Grand potential of free fermions on the rutile net at T = 1/2

The infinite rutile net has sites A to F in each cell (r₁,r₂,r₃). The bonds are A–B(1,0,0), A–C(0,−1,0), A–D, A–D(0,0,−1), A–E, A–E(0,0,−1), B–F, B–F(0,0,−1), C–F, C–F(0,0,−1), D–F(1,−1,0), E–F and their translates, where a bare letter means cell 0. Spinless fermions hop with the one-particle matrix h, whose elements are −1 on every bond, at zero chemical potential. With Boltzmann's constant 1, bound W = −T ln 2 − Ω, where Ω is the grand potential per site.

Bounds are rounded outwards (lower ones down, upper ones up), and the gaps between them come from the printed numbers.

Over h's eigenvalues ε, Ω = ⟨ε⟩/2 − T⟨ln 2cosh(ε/2T)⟩. So W is the mean of g(x) = (1/2) ln cosh(√x) over the spectrum of x = h². As a sum of T ln(1 + x/ν²) over Matsubara frequencies ν, g has derivatives of alternating sign. The absolute entries of h map the site weights (3, 2, 2, 2, 2, 3) to (12, 9, 9, 9, 9, 12), at most 9/2 times as much, so x ≤ 81/4.

Summing the squares in a row of hᵏ gives the diagonal of h²ᵏ.
At A and F, h²: 6×1² = 6; h⁴: 6² + 2×2² + 8×1² = 52; h⁶: 4×9² + 2×8² + 4×3² + 10×2² + 24×1² = 552; h⁸: 52² + 2×28² + 8×16² + 14×4² + 12×2² + 8×1² = 6600.
At B, C, D and E, h²: 3×1² = 3; h⁴: 3² + 2² + 13×1² = 26; h⁶: 2×9² + 8² + 2×3² + 5×2² + 12×1² = 276; h⁸: 26² + 20² + 2×14² + 10×12² + 10² + 4×4² + 16×3² + 14×2² + 28×1² = 3300.

For k = 0, 1, …, the moments mₖ = ⟨xᵏ⟩ begin 1, 4, 104/3, 368, 4400, 56864, 2329472/3, 11045248. The means of (81/4 − x)xᵏ begin 65/4, 139/3, 334, 3052, 32236, 1125016/3.

A Gauss, Radau or Lobatto rule replaces the spectrum by a few weighted nodes with the same moments up to order K, fixing none, one or both ends of x's range as nodes. The others are the roots of a polynomial that is orthogonal under the weight which vanishes at those ends. The rule integrates a Hermite interpolant of g, whose remainder has one sign, so rules with a node at 0 give lower bounds and the others upper bounds.
K = 1: Lobatto gives (65/81) g(0) + (16/81) g(81/4), so W ≥ 0.375.
   Gauss gives g(4), so W ≤ 0.663.
K = 2: Radau gives (7/13) g(0) + (6/13) g(26/3), so W ≥ 0.520.
   Radau gives 0.9340 g(556/195) + 0.06602 g(81/4) ≈ 0.481 + 0.126, so W ≤ 0.607.
K = 3: Lobatto gives 0.4851 g(0) + 0.49285312 g(1002/139) + 0.0220841 g(81/4) ≈ 0 + 0.4919628 + 0.0420368, so W ≥ 0.533.
   Gauss, from the roots of 21x² − 258x + 304, gives 0.72216 g(1.3202) + 0.27784 g(10.966) ≈ 0.1992 + 0.3639, so W ≤ 0.564.
K = 4: Radau, from the roots of 38x² − 681x + 2406, gives 0.41535 g(0) + 0.44266 g(4.840) + 0.14199 g(13.08) ≈ 0 + 0.3362 + 0.2076, so W ≥ 0.543.
   Radau, from the roots of 59053x² − 614154x + 537360, gives 0.6549 g(0.9644) + 0.3347 g(9.436) + 0.01039 g(81/4) ≈ 0.138 + 0.398 + 0.020, so W ≤ 0.556.
K = 5: Lobatto, from the roots of 4478x² − 71135x + 217818, gives 0.3943 g(0) + 0.4143 g(4.142) + 0.187115 g(11.7434) + 0.004279 g(81/4) ≈ 0 + 0.2815 + 0.2559 + 0.0081, so W ≥ 0.5455.
   Gauss, from the roots of 1499x³ − 32028x² + 158358x − 74760, gives 0.54754 g(0.52685) + 0.3607 g(6.691) + 0.09175 g(14.15) ≈ 0.0666 + 0.3425 + 0.1408, so W ≤ 0.5499.

Gaps are relative to the last row's midpoint, W ≈ 0.547, and some odd K are skipped.
K | W ≥ | W ≤ | gap/W
6 | 0.5467 | 0.5487 | 0.37%
7 | 0.54690 | 0.54757 | 0.12%
8 | 0.54706 | 0.54736 | 0.055%
10 | 0.547117 | 0.547164 | 0.0086%
12 | 0.5471261 | 0.5471340 | 0.0014%
14 | 0.5471278 | 0.5471293 | 0.00027%
These rules and 14 exact moments took 0.9 s. The high-temperature series begins 1 − 13/9 + 184/45 − 935/63 ≈ −11.20, with growing terms. At K = 8, knowing only x ≤ 81/2 gives W ≤ 0.54747, and having no ceiling W ≤ 0.54757, which multiply the gap by 1.4 and 1.7.

Now reverse the hopping's sign on the C–F(0,0,−1) bonds.
At A, h²: 6×1² = 6; h⁴: 6² + 2×2² + 8×1² = 52; h⁶: 4×9² + 2×8² + 2×3² + 6×2² + 26×1² = 520.
At B, h²: 3×1² = 3; h⁴: 3² + 13×1² = 22; h⁶: 8² + 2×7² + 2×3² + 2×2² + 12×1² = 200.
At C, h²: 3×1² = 3; h⁴: 3² + 13×1² = 22; h⁶: 8² + 2×7² + 14×1² = 176.
At D and E, h²: 3×1² = 3; h⁴: 3² + 2² + 13×1² = 26; h⁶: 2×9² + 8² + 4×2² + 14×1² = 256.
At F, h²: 6×1² = 6; h⁴: 6² + 8×1² = 44; h⁶: 2×8² + 4×7² + 4×2² + 28×1² = 368.
The moments become 1, 4, 32, 296, 8944/3, 95392/3, …, first differing at m₂. With the same K for both models, it takes K = 5 to prove that this lowers Ω, by W ≥ 0.5530 against the old bound, W ≤ 0.5499.